Weighted cluster bounds for the Kondo–Heisenberg model on the square lattice at n = 3/5

Spin-½ electrons move on an infinite two-dimensional lattice. Each site i also has a localized spin ½, labelled i′. The bond vectors, in the lattice basis, are (1,0), (0,1). Each site has four bonds.

  H = Σ_bonds [−t T_ij + J′ S_i′·S_j′] + Σ_sites J_K S_i·S_i′,

with T_ij = Σ_σ (c†_iσ c_jσ + h.c.), n_i = n_i↑ + n_i↓ and S_i the spin at i. Here t = 1, J′ = 0.5 and J_K = −4. There are n = 3/5 electrons per site, and e is the ground-state energy per site. How well do clusters of 2 to 6 sites bound e from below?

Bounds are rounded outwards (lower ones down, upper ones up), and levels are rounded down unless marked “about”. Unless stated otherwise, gaps and percentages come from the printed numbers.

Single bonds. Sharing each site's terms equally among its bonds writes H as a sum of two-site operators h.
  2 per cell: h = −T_12 + 0.5 S_1′·S_2′ − (S_1·S_1′ + S_2·S_2′). With N = 0 to 4 electrons the lowest levels are −0.375, 0.125 − 0.25√39 ≥ −1.4363, −2.4817, 0.125 − 0.25√39 ≥ −1.4363 and −0.375.
A bond holds N = 6/5 on average, and the cheapest mixture has N = 1 and 2, with weights 4/5 and 1/5, so e ≥ 2 × [4/5 × (−1.4363) + 1/5 × (−2.4817)] ≥ −3.2908.

Upper bounds come from trial states. Uncorrelated sites, filled at random so as to minimize just the on-site terms, have energy −0.6. A Fermi sea among frozen local spins (hardly any net spin) gives e ≤ −1.8212. Separate strips holding 4/5 of the bonds, in matrix-product states of bond dimension 120, give e ≤ −1.7236. A gap is the distance from a lower bound to −1.8212, relative to the energy −0.6 + 1.8212 = 1.2212 gained over the uncorrelated sites.

Anderson's clusters. Averaging a ground state over the lattice's symmetries keeps its energy and gives equivalent terms equal means. So if a cluster operator h has the same total coefficient, for each type of term, as one cell of H − μ Σ n_i, then e − 0.6μ = ⟨h⟩, which is at least the lowest level λ of h over all sectors of particle number and Sᶻ. Each bound has its own best μ, and a cluster's means refer to a mixture of the lowest states of h with the right density. The table gives the lower bound on e when each total is shared equally, and when the shares are optimized. Sites are named by position, so 10 is the site at (1,0).
row | sites | shape | bonds | largest sector | equal weights | optimized | gap | seconds
(a) | 00 01 10 | path | 2 | 56 | −3.1969 | −3.0621 | 102% | <0.1
(b) | 00 01 10 11 | 4-ring | 4 | 346 | −2.7135 | −2.7135 | 73% | 0.2
(c) | 00 01 02 11 | star | 3 | 346 | −2.9274 | −2.7335 | 75% | 0.3
(d) | 00 01 02 10 11 | 4-ring, one dangling site | 5 | 2252 | −2.6341 | −2.5258 | 58% | 3
(e) | 01 10 11 12 21 | star | 4 | 2252 | −2.6451 | −2.4508 | 52% | 2
(f) | 00 01 02 10 11 12 | two 4-rings | 7 | 15184 | −2.4821 | −2.3786 | 46% | 58
(g) | 01 02 10 11 12 21 | 4-ring, two dangling sites | 6 | 15184 | −2.5861 | −2.3987 | 47% | 66
Optimized, (e) with 5 sites beats every equal-weight row. At equal size, optimized (e) beats (d) despite having fewer bonds.

Number the sites as listed, from 1. Row (a) has bonds 12 13. Its optimized weights, at μ = −4.06, round to
  h = −2(T_12 + T_13)/2 − 2 S_1·S_1′ − 2(S_2·S_2′ + S_3·S_3′)/2 + (S_1′·S_2′ + S_1′·S_3′)/2 + 2.05 n_1 + 2.01(n_2 + n_3)/2.
With 0, 1, 2, … electrons the lowest levels are about −0.50, −0.625, −0.626, 0.21, 1.41, 4.33, 7.62. The proved minimum gives e ≥ −0.6263 − 4.06 × 0.6 = −3.0623. A separate certificate, not shown, has less rounded coefficients, and its own minimum over all particle numbers gives −3.0621.

Row (c) has bonds 12 23 24. Its optimized weights, at μ = −1.61, round to
  h = −2(T_12 + T_23 + T_24)/3 − 1.82(S_1·S_1′ + S_3·S_3′ + S_4·S_4′)/3 − 2.18 S_2·S_2′ + (S_1′·S_2′ + S_2′·S_3′ + S_2′·S_4′)/3 + 0.37(n_1 + n_3 + n_4)/3 + 1.24 n_2.
The levels are about −0.42, −1.14, −1.768, −1.767, −1.766, −1.51, −1.25, 0.47, 2.80. The proved minimum gives e ≥ −1.7676 − 1.61 × 0.6 = −2.7336. A separate certificate with less rounded coefficients gives −2.7335.

Row (d) has bonds 12 14 23 25 45. Its optimized weights, at μ = −1.46, round to
  h = −0.97(T_12 + T_25)/2 − 0.6(T_14 + T_45)/2 − 0.43 T_23 − 1.72(S_1·S_1′ + S_5·S_5′)/2 − 1.63 S_2·S_2′ − 0.34 S_3·S_3′ − 0.31 S_4·S_4′ + 0.65(S_1′·S_2′ + S_2′·S_5′)/2 + 0.02(S_1′·S_4′ + S_4′·S_5′)/2 + 0.33 S_2′·S_3′ + 0.33(n_1 + n_5)/2 + 0.72 n_2 + 0.23 n_3 + 0.18 n_4.
The levels are about −0.42, −1.08, −1.648, −1.650, −1.649, −1.610, −1.28, −0.84, −0.33, 0.94, 2.50. The proved minimum gives e ≥ −1.6499 − 1.46 × 0.6 = −2.5259. A separate certificate with less rounded coefficients gives −2.5258.

Row (e) has bonds 13 23 34 35. In its certificate, at μ = −1.43, h is the sum over rows of the coefficient times the average of the operators.
operators | equal share | mean at equal shares (uncertified) | optimized coefficient, rounded
S_i·S_i′, total −4:
  S_1·S_1′, S_2·S_2′, S_4·S_4′, S_5·S_5′ | 4/5 | 0.09 | −1.39
  S_3·S_3′ | 1/5 | 0.07 | −2.61
n_i, total 1.43:
  n_1, n_2, n_4, n_5 | 4/5 | 0.51 | 0.3
  n_3 | 1/5 | 0.98 | 1.13
The terms that leave no choice add −2(T_13 + T_23 + T_34 + T_35)/4 + (S_1′·S_3′ + S_2′·S_3′ + S_3′·S_4′ + S_3′·S_5′)/4.
The levels are about −0.38, −1.06, −1.591, −1.593, −1.594, −1.595, −1.44, −1.28, −1.13, 0.26, 2.48. The proved minimum gives e ≥ −1.5955 − 1.43 × 0.6 = −2.4535. A separate certificate with less rounded coefficients gives −2.4508. Equal weights let ⟨n_3⟩ exceed ⟨n_1⟩ by 0.47, and the optimum brings both to about 0.60.

Reweighting (e) gains 0.1943, or 24% of its gap at equal weights. By the unrounded bounds of separate runs, reweighting only n_i gives 77% of that gain and only S_i·S_i′ gives 4%.

The gap 0.6296 of (e) splits among the terms of H by the difference of their uncertified means:
term | coefficient per site | mean in the bound | in the best trial state | part of the gap
T_ij | −2 | 0.8707 | 0.6601 | 0.421
S_i·S_i′ | −4 | 0.0877 | 0.0628 | 0.100
S_i′·S_j′ | 1 | −0.3587 | −0.2500 | 0.109

Result: −2.3786 ≤ e ≤ −1.8212, a gap of 46%. The lower bound comes from row (f), by a separate certificate that is not shown.